Ternary alloy on the hcp lattice: how to share the energy among clusters

The infinite hcp lattice consists of the integer points (x, y, z) with x − y ≡ 0 mod 3 for even z and x − y ≡ 1 mod 3 for odd z, with metric R² = x² + xy + y² + 2z². Each site holds an atom X, Y or Z. An X or Y has the energy −μ, and a pair of them has V, labelled by its symmetry class and species. Z has no energy.

class | R² | example | pairs per site
1 | 3 | (0,0,0) to (1,1,0), Δz = 0 | 3
1′ | 3 | (0,0,0) to (1,0,1), Δz = ±1 | 3

Bound the ground-state energy per site, E₀, for (V₁_XX, V₁_YY, V₁_XY, V₁′_XX, V₁′_YY, V₁′_XY, μ_X, μ_Y) = (6, 5, 3, 1, 4, −5, 5, 24), (5, 4, 2, 2, 4, −3, 2, 5) and (6, 5, 1, −2, 4, 2, 11, 9).

With θ and P the fractions of sites and of ordered pairs that hold those species, the energy per site is E = 3V₁_XX P₁_XX + 3V₁_YY P₁_YY + 6V₁_XY P₁_XY + 3V₁′_XX P₁′_XX + 3V₁′_YY P₁′_YY + 6V₁′_XY P₁′_XY − μ_X θ_X − μ_Y θ_Y. If a cluster's energy ε averages to E over its symmetry images, then E₀ ≥ min ε. Equal shares divide each coefficient by the number of such terms in the cluster. Optimized shares, from a linear program, move weight between terms that are congruent under the lattice's symmetries. Consistent marginals also allow differences of congruent products that are not in H, which average to zero too. Every bound is checked exactly on all states. The clusters need not be nested, and a site's letter also stands for its value.

sites | cluster | terms in θ_X, θ_Y, P₁_XX, P₁_YY, P₁_XY, P₁′_XX, P₁′_YY, P₁′_XY | states up to symmetry
5 | a (1,0,−1), b (2,−1,0), c (0,0,0), d (1,1,0), e (1,0,1) | 5, 5, 3, 3, 6, 6, 6, 12 | 60
6 | a (0,0,0), b (1,1,0), c (−1,2,0), d (1,0,1), e (−1,1,1), f (0,2,1) | 6, 6, 6, 6, 12, 6, 6, 12 | 92
7 | a (2,−1,0), b (0,0,0), c (1,1,0), d (1,0,1), e (2,−1,2), f (0,0,2), g (1,1,2) | 7, 7, 6, 6, 12, 6, 6, 12 | 276
8 | a (1,0,−1), b (1,−2,0), c (2,−1,0), d (0,0,0), e (3,0,0), f (1,1,0), g (−1,2,0), k (1,0,1) | 8, 8, 9, 9, 18, 6, 6, 12 | 990

For (6, 5, 3, 1, 4, −5, 5, 24), take species Z where 2x + 3z ≡ 0 mod 6; species X for 2, 4; otherwise species Y (6-site cell). Its moments (θ_X, θ_Y, P₁_XX, P₁_YY, P₁_XY, P₁′_XX, P₁′_YY, P₁′_XY) are (1/3, 1/2, 1/6, 1/2, 0, 0, 0, 1/3), so E₀ ≤ −79/6. The table gives a lowest state of each cluster under equal shares, and its lower bounds. Gaps, in brackets, are relative to the ordering energy (a uniformly random configuration’s energy minus this one’s), −17/3 + 79/6 = 15/2. Consistent marginals gain nothing over optimized shares on these clusters. An entry “same” repeats the bound to its left.

sites | lowest state | equal | optimized
5 | XZYYX | −83/5 (46%) | −173/13 (1.9%)
6 | ZXXYYY | −79/6 | same
7 | YYYXYYY | −149/7 (108%) | −173/13 (1.9%)
8 | XZYYZYZX | −81/4 (94%) | −173/13 (1.9%)

So E₀ = −79/6. On 5 sites equal shares pick XZYYX, which, averaged over the cluster's symmetries, gives ⟨aˣbʸ⟩ = 2/3 but ⟨aʸbˣ⟩ = 0 (aˣ is 1 if a holds X, and otherwise 0), although these are congruent.

For (5, 4, 2, 2, 4, −3, 2, 5), take species Y where x + y + 3z ≡ 0, 1 mod 6; species X for 3, 4; otherwise species Z (12-site cell). Its moments are (1/3, 1/3, 1/9, 1/9, 1/18, 0, 0, 2/9), so E₀ ≤ −8/3. Gaps, in brackets, are relative to the ordering energy, 2 + 8/3 = 14/3. Consistent marginals gain nothing over optimized shares on these clusters.

sites | lowest state | equal | optimized
5 | YZZXY | −27/5 (59%) | −8/3
6 | ZXYYXZ | −10/3 (14%) | same
7 | ZYYXZYY | −36/7 (53%) | −8/3
8 | XZYYZYZX | −59/8 (101%) | −8/3

So E₀ = −8/3. On 5 sites equal shares pick YZZXY, which gives ⟨bʸ⟩ = 0 but ⟨aʸ⟩ = 1.

For (6, 5, 1, −2, 4, 2, 11, 9), take species Y where 2x + 2y + 5z ≡ 0, 1 mod 10; species X for 2, 5, 6, 9; otherwise species Z (10-site cell). Its moments are (2/5, 1/5, 1/15, 0, 1/10, 1/5, 0, 1/15), so E₀ ≤ −24/5. Gaps, in brackets, are relative to the ordering energy, −1/3 + 24/5 = 67/15. Consistent marginals gain nothing over optimized shares on these clusters.

sites | lowest state | equal | optimized
5 | XZZXX | −43/5 (85%) | −24/5
6 | ZZXYZX | −17/3 (19%) | same
7 | ZZXXZZX | −47/7 (43%) | −24/5
8 | XYZXYXYX | −229/24 (106%) | −24/5

So E₀ = −24/5. On 5 sites equal shares pick XZZXX, which gives ⟨bˣ⟩ = 1/3 but ⟨aˣ⟩ = 1.

The linear programs for the two largest clusters took 0.1 s on 7 sites and 0.3 s on 8 sites.